Moment bounds for a tetrahedron of two-orbital ions with 11 electrons

The cluster has eight orbitals and 11 electrons, with model parameters in eV:
- ions A, B, C and D: orbitals a and b at ε = 0; U = 2, J = 0.3
Each atom has Σ εᵢnᵢ + U Σ nᵢ↑nᵢ↓, plus Kanamori's (U − 5J/2)nᵢnⱼ − 2J Sᵢ·Sⱼ + J(c†ᵢ↑c†ᵢ↓cⱼ↓cⱼ↑ + h.c.) for each pair of its orbitals. The hopping −t Σσ (c†ᵢσ cⱼσ + h.c.) has t = 0.2 for A(a)–B(a), B(a)–C(a), C(a)–D(a), A(a)–D(a), A(a)–C(a) and B(a)–D(a); t = 0.1 for A(b)–B(b), B(b)–C(b), C(b)–D(b), A(b)–D(b), A(b)–C(b) and B(b)–D(b).

E(S) is this finite model's lowest energy with total spin S, measured from 14.6 eV, the rounded minimum without hopping. Do high-degree operators on single atoms or bilinears between atoms give the better lower bound?

Bounds are rounded outwards (lower ones down, upper ones up, after a tiny safety margin that can shift even round values). Gaps and percentages come from the printed numbers.

Writing n(s) for n electrons with spin s, the interacting atoms have these lowest energies at and near their fillings:
- A, B, C and D: 1(1/2) at 0; 2(0) at 1.7; 2(1) at 1.1; 3(1/2) at 4.5; 4(0) at 9

Without hopping, a lowest state has 2(1) on A, 3(1/2) on B, 3(1/2) on C and 3(1/2) on D, at 1.1 + 4.5 + 4.5 + 4.5. With it, numerical eigenvectors give E(1/2) ≤ −0.4037, E(3/2) ≤ −0.4918 and E(5/2) ≤ −0.4969. For certified lower bounds we minimize ⟨H⟩ over symmetric moments that make ⟨X†Y⟩ positive semidefinite for X and Y in one list for the whole cluster, in a state annihilated by Σnᵢ − 11, by the total Sᶻ − S and S⁺, and by operators that lead to an impossible sector. The list always has 1, c, c† and the bilinears within each atom.

One route adds the bilinears between atoms, which gives the D, Q and G conditions. The other makes each interacting atom's density matrix positive, and adds the spin-½ parts of its cubic operators c†cc and quintic ones c†c†ccc, with adjoints, in which just one orbital, a hopping one, appears an odd number of times. For example, with A's orbitals numbered in order, the commutator of c₁↑ with that atom's energy is 2n₁↓c₁↑ + 1.1n₂↑c₁↑ + 1.4n₂↓c₁↑ − 0.3S⁻₂c₁↓ + 0.3c†₁↓c₂↓c₂↑. Spin dressing adds Sᶻc↑ + S⁻c↓, with an ion's spin and another atom's hopping electron.

constraints | moments for each S | seconds | E(1/2) ≥ | E(3/2) ≥ | E(5/2) ≥ | gap/|E(5/2)|
atomic density matrices | 51, 51, 51 | 0.2 | −0.901 | −0.901 | −0.801 | 61%
those + cubic | 107, 107, 107 | 0.4 | −0.805 | −0.734 | −0.5761 | 16%
those + cubic + quintic | 227, 227, 227 | 0.8 | −0.681 | −0.669 | −0.5761 | 16%
DQG | 116, 116, 116 | 0.5 | −0.802 | −0.767 | −0.5373 | 8.1%
DQG + atomic density matrices | 121, 121, 121 | 1.1 | −0.715 | −0.692 | −0.5373 | 8.1%
both routes | 281, 281, 281 | 1.9 | −0.667 | −0.631 | −0.5032 | 1.3%
both + spin dressing | 355, 355, 355 | 3.0 | −0.558 | −0.5734 | −0.5032 | 1.3%

For the sextet, which hopping takes down to −0.497 eV, the atomic route leaves 2.0 times the gap that DQG does. The trial states put the quartet 5.1 meV above the sextet, but the best bracket on E(3/2) is 81.6 meV wide, so the table doesn't prove that order. These are some uncertified optimal moments for S = 5/2, each rounded on its own, where a hop is Σσ (c†c + h.c.).

mean of | first row | with cubic | DQG | last row | trial state, symmetrized
electrons in A(a) | 1.250 | 1.363 | 1.342 | 1.268 | 1.250
electrons in A(b) | 1.500 | 1.387 | 1.408 | 1.482 | 1.500
spin squared on A | 1.062 | 1.077 | 1.072 | 1.078 | 1.079
hop A(a)–B(a) | 0.500 | 0.393 | 0.361 | 0.384 | 0.387
hop A(b)–B(b) | 0.333 | 0.389 | 0.316 | 0.298 | 0.289
spin product of A and B | 0.375 | 0.370 | 0.372 | 0.370 | 0.370

Scaling every hopping changes the comparison as follows.

S | factor | E(S) ≤ | with cubic | gap | DQG | gap
1/2 | 0.25 | −0.0757 | −0.201 | 166% | −0.453 | 498%
1/2 | 0.5 | −0.1654 | −0.402 | 143% | −0.544 | 229%
1/2 | 2 | −1.0338 | −1.617 | 56% | −1.443 | 40%
1/2 | 4 | −2.5691 | −3.272 | 27% | −2.920 | 14%
3/2 | 0.25 | −0.0924 | −0.1801 | 95% | −0.445 | 382%
3/2 | 0.5 | −0.2108 | −0.363 | 72% | −0.526 | 150%
3/2 | 2 | −1.1382 | −1.507 | 32% | −1.394 | 22%
3/2 | 4 | −2.6283 | −3.105 | 18% | −2.869 | 9.2%
5/2 | 0.25 | −0.0898 | −0.1016 | 13% | −0.1159 | 29%
5/2 | 0.5 | −0.2062 | −0.2417 | 17% | −0.2454 | 19%
5/2 | 2 | −1.1950 | −1.306 | 9.3% | −1.2203 | 2.1%
5/2 | 4 | −2.7268 | −2.8105 | 3.1% | −2.7420 | 0.56%